Rabi-coupled bosons on the zigzag chain at filling 1

Each site of the infinite zigzag chain (short bonds join i to i + 1, and long bonds i to i + 2) holds any number of bosons a and b, with n = n_a + n_b. A site has 2 short bonds and 2 long bonds.
H = −Σ_short K_ij − ½ Σ_long K_ij + Σ u_i, with K_ij = a_i†a_j + b_i†b_j + h.c. and u = 6n_a(n_a − 1) + 6n_b(n_b − 1) + 6n_a n_b − (a†b + b†a).
Bound e, the lowest energy per site at mean density ⟨n⟩ = 1.

Bounds and percentage ranges are rounded outwards (lower ends down, upper ends up). Gaps and other percentages come from the printed numbers.

Anderson's bound writes H as a sum of overlapping cluster Hamiltonians h, each at least its lowest level. Single bonds need no chemical potential here. Each h conserves N = Σ n, so small N can be diagonalized (levels at or near the minimum are rounded down, to certified floors). For the tail of large N, h is bounded by a sum of one-site floors, since ±K_ij ≤ n_i + n_j, and minimizing over the composition, with a†b + b†a ≤ n, gives u ≥ (9/2)n² − 7n.
A short bond has h = −K₁₂ + (1/3)(u₁ + u₂). On |b, b⟩, |a, b⟩, |a, a⟩, |b², 0⟩, |ab, 0⟩, |a², 0⟩ (symmetrized) it is [0, −(1/3)√2, 0, −2, 0, 0; −(1/3)√2, 0, −(1/3)√2, 0, −2, 0; 0, −(1/3)√2, 0, 0, 0, −2; −2, 0, 0, 4, −(1/3)√2, 0; 0, −2, 0, −(1/3)√2, 2, −(1/3)√2; 0, 0, −2, 0, −(1/3)√2, 4]. For N = 0…3 the lowest levels are 0, −1.333, −1.7229, −0.686. For whole n the floor is 1.5n² − (10/3)n ≥ 2n − 14/3 on each end, so h ≥ 2N − 28/3, which is at least −1.3334 from N = 4 on.
A long bond has 1/2 times the h of a short bond.
So e ≥ −1.7229 − 0.8615 ≥ −2.585.

For the star of bonds around a site, let h be 0.62u − 0.91n at the centre, plus the mean of 0.28u − 0.1n − K over its 2 short neighbours, plus the mean of 0.1u + 0.11n − 0.5K over its 2 long neighbours. For N = 0…8 the lowest levels are 0, −1.89, −2.473, −2.795, −2.934, −2.9443, −2.776, −2.46, −1.994, and none is below −1.362 from there to N = 12. For whole n the floor is 2.79n² − 6.75n ≥ n − 4.96 on the centre, 0.63n² − 1.53n ≥ n − 2.54 on each of 2 tips and 0.225n² − 0.545n ≥ n − 2.61 on each of 2 tips, so h ≥ N − 15.26, which is at least −2.26 from N = 13 on. The stars add up to H with u replaced by u − 0.9n, so e ≥ 0.9 − 2.9443 ≥ −2.045.

Trial states bound e from above. The best Gutzwiller product of one-site states that was found has probabilities P(0), P(1), … ≈ 0.155, 0.695, 0.145, 0.005, <0.001, … with |⟨a⟩| = 0.57 and |⟨b⟩| = 0.57. From its unrounded amplitudes, on-site energy 0.27 and hopping −1.977 give e ≤ −1.707. Products of clusters of 2 sites, holding 1/2 of the short bonds, give −1.752. Matrix-product states of bond dimension 2, 4 and 8 give −1.849, −1.895 and −1.905.

In the table, a cluster's bonds first have equal weights within a class, each with its share of its ends. Then each u, n and bond gets its own weight. The chemical potential is optimized for every entry. Sectors up to the listed N are certified one by one, on symmetric states, which hold the lowest level by Perron–Frobenius. A star's rim is the bonds among its tips. Gaps from the reweighted bounds to −1.905 are relative to T = 2.01, the size of the hopping energy in the matrix-product state.
clusters | sites | N ≤ | states in the largest sector | e ≥ (equal) | e ≥ (reweighted) | gap | seconds
bonds | 2, 2 | 18 | 670 | −2.585 | −2.585 | 34% | 0.6
pairs of adjacent bonds of one class | 3, 3 | 7 | 416 | −2.297 | −2.270 | 18% | 0.3
triangles | 3 | 7 | 416 | −2.264 | −2.264 | 18% | 0.1
two triangles on one bond | 4 | 8 | 3235 | −2.129 | −2.117 | 11% | 0.4
stars | 5 | 12 | 82994 | −2.066 | −2.045 | 7.0% | 20
stars with their rims | 5 | 12 | 147322 | −2.064 | −2.040 | 6.7% | 40

Once averaged over the lattice's symmetries, a state has the same ⟨n⟩, ⟨u⟩ and ⟨K⟩ throughout each class, and reweighting exploits that. The optimum of the equally weighted stars with their rims has these uncertified averages:
part | averages | its best share of the class's u or K
α: 1 site of degree 4 | ⟨n⟩ = 1.00, ⟨u⟩ = 0.11 | 0.52
β: 2 sites of degree 3 | ⟨n⟩ = 1.00, ⟨u⟩ = 0.07 | 0.35
γ: 2 sites of degree 2 | ⟨n⟩ = 1.00, ⟨u⟩ = −0.07 | 0.13
2 short bonds α–β | ⟨K⟩ = 1.41 | 0.84
2 long bonds α–γ | ⟨K⟩ = 1.35 | 0.87
1 long bond β–β | ⟨K⟩ = 1.33 | 0.13
2 short bonds β–γ | ⟨K⟩ = 1.46 | 0.16
After reweighting, ⟨u⟩ = 0.07 on sites, ⟨K⟩ = 1.43 on short bonds and ⟨K⟩ = 1.36 on long bonds. Leaving the weights of n, of u or of the bonds unoptimized gives −2.049, −2.063 or −2.059. With all weights free, also making equivalent sites agree on every P(n) up to n = 4 gives −2.039. At the reweighted optimum (−2.040) the 5-site cluster has N = 5, and P(n) ≈ 0.133, 0.736, 0.128, 0.003, <0.001, … on a site of degree 4, against 0.136, 0.732, 0.129, 0.003, <0.001, … in the matrix-product state. Thus −2.039 ≤ e ≤ −1.905, and the Gutzwiller bound is too high by 9.8% to 17% of T.

With the hopping scaled by s, using reweighted two triangles on one bond:
s | e ≥ | Gutzwiller e ≤
1/4 | −1.056 | −1.000
1/2 | −1.256 | −1.006
3/4 | −1.623 | −1.264
5/4 | −2.690 | −2.235
3/2 | −3.308 | −2.814
2 | −4.623 | −4.060
As e is concave in s, the true hopping energy at s = 1 is at least (−4.623 + 1.905)/1 = −2.718 and at most (−1.905 + 1.256)/0.5 = −1.298.